Lehmann's and Ritz's bounds from two functions for a quadratic-plus-quartic potential in five dimensions

A particle in five dimensions has H = −∇² + V with V = r⁴/5 − r²/4 (ħ²/2m = 1). E₀ < E₁ < … are its levels with angular momentum ℓ = 1. Enclose E₀ and E₁ with 2 × 2 matrices.

Bounds, including those on roots, are rounded outwards (lower ones down, upper ones up). Percentage gaps come from the rounded numbers as printed.

Writing ψ = rYf(r), with Y a spherical harmonic, makes f a radial function in 7 dimensions, with ∇²f = f″ + 6f′/r and weight r⁶.

The harmonic potential V₀ = 9r²/4 has levels eₙ = (3/2)(4n + 7). Since
  V − V₀ + 47/6 = r⁴/5 − 5r²/2 + 47/6 = (1/5)(r² − 25/4)² + 1/48 ≥ 0
min–max gives E₂ ≥ 45/2 − 47/6 = 44/3.

Put K = H − 44/3, and take χ₁ = φ = e^(−3r²/4) and χ₂ = r²φ. Then Kχ₁ = (r⁴/5 − 5r²/2 − 25/6)φ and Kχ₂ = (r⁶/5 − 5r⁴/2 + 11r²/6 − 14)φ. Averaging over the normalized φ², ⟨rⁿ⁺²⟩/⟨rⁿ⟩ = (n + 7)/3, so ⟨r²⟩ = 7/3, ⟨r⁴⟩ = 7, ⟨r⁶⟩ = 77/3, ⟨r⁸⟩ = 1001/9, ⟨r¹⁰⟩ = 5005/9 and ⟨r¹²⟩ = 85085/27. Then
  A₁₁ = (χ₁, Kχ₁) = ⟨r⁴/5 − 5r²/2 − 25/6⟩ = 7/5 − 35/6 − 25/6 = −43/5
  A₁₂ = (χ₁, Kχ₂) = ⟨r⁶/5 − 5r⁴/2 + 11r²/6 − 14⟩ = 77/15 − 35/2 + 77/18 − 14 = −994/45
  A₂₂ = (χ₂, Kχ₂) = ⟨r⁸/5 − 5r⁶/2 + 11r⁴/6 − 14r²⟩ = 1001/45 − 385/6 + 77/6 − 98/3 = −2779/45
  B₁₁ = (Kχ₁, Kχ₁) = ⟨r⁸/25 − r⁶ + 55r⁴/12 + 125r²/6 + 625/36⟩ = 1001/225 − 77/3 + 385/12 + 875/18 + 625/36 = 34577/450
  B₁₂ = (Kχ₁, Kχ₂) = ⟨r¹⁰/25 − r⁸ + 347r⁶/60 + 91r⁴/30 + 985r²/36 + 175/3⟩ = 1001/45 − 1001/9 + 26719/180 + 637/30 + 6895/108 + 175/3 = 10955/54
  B₂₂ = (Kχ₂, Kχ₂) = ⟨r¹²/25 − r¹⁰ + 419r⁸/60 − 443r⁶/30 + 2641r⁴/36 − 154r²/3 + 196⟩ = 17017/135 − 5005/9 + 419419/540 − 34111/90 + 18487/36 − 1078/9 + 196 = 150493/270
and the overlaps are S = [[1, 7/3], [7/3, 7]]. A is negative definite, with determinant 87437/2025.

Write E = 44/3 − s. Ritz's det(A + sS) = 0 is 450s² − 5460s + 12491 = 0, with roots of at least 9.0744 and 3.0588. Lehmann's det(B + sA) = 0 is 1124190s² − 15003816s + 43520447 = 0, with roots of at most 9.0854 and 4.2611. The latter is Ritz's method for 1/K on the vectors Kχ, and gives lower bounds on E₀ and E₁, since K has no third negative level.

So 5.5812 ≤ E₀ ≤ 5.5923 and 10.4055 ≤ E₁ ≤ 11.6079, gaps of 0.20% and 22% of the numerical spacing. The uncertified numerical values are 5.58695 and 11.11800.